³⁶Cl in the d5/2–s1/2–d3/2 shell model with a quadrupole force, spin 2

³⁶Cl is modelled as nine protons and eleven neutrons outside an inert ¹⁶O core, in the finite basis of the orbits 0d5/2, 1s1/2 and 0d3/2 at ε = 0, 0.9 and 5.1 MeV. They interact only through the force −0.4 MeV·(r₁r₂/b²)² P₂(cos θ₁₂) between distinct nucleons, for oscillator orbitals of length b. Bound E, the lowest of the 87 levels with spin I = 2.

Bounds are rounded outwards (lower ones down, upper ones up). Gaps come from the printed numbers.

Diagonal elements of the interaction V, in MeV:
d5/2–d5/2, J = 0…5: −1.12, −0.74, −0.11, 0.46, 0.56, −0.40
d5/2–s1/2, J = 2, 3: 0.16, −0.80 (T = 0) and −0.16, 0.80 (T = 1)
d5/2–d3/2, J = 1…4: −0.87, 0.30, 0.43, −0.40 (T = 0) and −0.70, −0.08, 0.80, −0.16 (T = 1)
s1/2–s1/2, J = 0, 1: 0, 0
s1/2–d3/2, J = 1, 2: −0.80, −0.16 (T = 0) and 0.80, 0.16 (T = 1)
d3/2–d3/2, J = 0…3: −0.98, −0.20, 0.59, −0.20
Between J = 0 pairs in d5/2, s1/2, d3/2, V ≈ [−1.12, −1.39, −0.34; −1.39, 0, −1.13; −0.34, −1.13, −0.98].

Average over all determinants of protons (d5/2)⁶ (s1/2)² (d3/2)¹, neutrons (d5/2)⁶ (s1/2)² (d3/2)³. Pair counts times means of the unrounded V, isospin 0 then 1, are 21·(−0.160) + 45·0.224 for d5/2–d5/2, 12·(−0.400) + 36·0.400 for d5/2–s1/2, 12·(−0.070) + 36·0.070 for d5/2–d3/2, 4·(−0.400) + 12·0.400 for s1/2–d3/2 and 1.875·(−0.196) + 4.125·0.327 for d3/2–d3/2, with a mean of 0 for the other 6 pairs. With Σε = 24, this centroid, taken without regard to spin, is 46.18.

H is the sum over 190 pairs of V + (ε₁ + ε₂)/19, whose lowest eigenvalues, with their (J, T), are at least −2.468 (0, 1), −2.454 (1, 0), −1.781 (3, 0) and −1.685 (2, 1). So E ≥ 190·(−2.468) ≥ −468.92.

Minimizing ⟨H⟩ over two-body density matrices that obey necessary conditions gives a lower bound. Coupled to good angular momentum, the matrix has 63 entries, with ⟨I²⟩ = 6 (which fixes the spin only on average) and ⟨T²⟩ ≥ 2. D, Q and G require ⟨O†O⟩ ≥ 0 for O = aa, a†a† and a†a, and T1 and T2 require ⟨O†O + OO†⟩ ≥ 0 for a†a†a† and a†a†a, in blocks labelled by the rank and isospin of O. Where a row's optimum clearly violates a block not yet imposed, one is named. The last row gives up isospin averaging, to fix exactly Z = 9 valence protons.
conditions | blocks, largest size | E ≥ | gap | violated eigenvalue | time
D | 10, 5 | −307.89 | 19792% | G(1, 0): −34 | 30 ms
DQ | 20, 5 | 40.18 | 237% | G(1, 0): −0.26 | 40 ms
DG | 22, 8 | 32.22 | 684% | Q(1, 0): −0.23 | 70 ms
DQG | 32, 8 | 42.60 | 101% | T2(3/2, 1/2): −0.069 | 70 ms
+T1 | 45, 22 | 42.60 | 101% | T2(3/2, 1/2): −0.068 | 0.2 s
+T2 | 60, 66 | 42.91 | 84% | – | 0.9 s
+sharp Z | 64, 130 | 44.12 | 16% | – | 24 s
From above, diagonalization (303 states, 0.1 s) gives 44.40. So 44.12 ≤ E ≤ 44.40 MeV, with the lower bound from the +sharp Z row, whose own certificate isn't printed. Gaps to that upper bound are shares of 1.78 MeV, the trial state's gain below the centroid.

In the trial state, the DQG certificate's squares make up its gap of 1.80 MeV (G 65%, Q 35%). Of its 12 G blocks, these matter most. Listed, from unrounded values, are the lowest eigenvalue at the DQ optimum, the MeV lost if the block is dropped, its squares' value in the trial state, and the main transitions in its leading square.
block | eigenvalue | loss | value | transitions
(1, 0) | −0.26 | 1.0 | 0.66 | 72% d3/2→d5/2, 12% d5/2→d5/2, 7% s1/2→s1/2
(2, 0) | −0.25 | 0.19 | 0.13 | 79% d3/2→d5/2, 10% d3/2→s1/2, 6% s1/2→d3/2
(3, 0) | −0.22 | 0.11 | 0.25 | 60% d3/2→d5/2, 37% d3/2→d3/2
(1, 1) | −0.11 | 0.026 | 0.13 | 80% d3/2→d5/2, 8% d5/2→d5/2, 8% s1/2→s1/2

The orbits' occupations (uncertified), and the number of pairs in the fullest J = 0 isotriplet:
optimum | d5/2 | s1/2 | d3/2 | pairs
DQ | 11.71 | 3.47 | 4.83 | 4.68
DQG | 11.74 | 3.57 | 4.69 | 2.95
+T1 | 11.73 | 3.57 | 4.70 | 2.95
+T2 | 11.75 | 3.53 | 4.72 | 2.93
diagonalization | 11.87 | 3.72 | 4.41 | 2.94

The lowest level of each of these spins, with the same H, has these two lower bounds and upper bound:
I | DQG | +T2, proton number fixed exactly | E ≤
0 | 41.68 | 43.85 | 45.90
1 | 41.96 | 43.66 | 44.69
2 | 42.60 | 44.12 | 44.40
3 | 43.61 | 45.03 | 45.43
4 | 45.09 | 46.37 | 47.21
5 | 47.08 | 48.16 | 49.88
6 | 49.53 | 50.50 | 50.54
These figures can't order I = 0 or 1 against I = 2. Above the I = 2 level, I = 3 lies at 0.63 to 1.31, I = 4 lies at 1.97 to 3.09 and I = 5 lies at 3.76 to 5.76 MeV, and I = 6 lies above it too.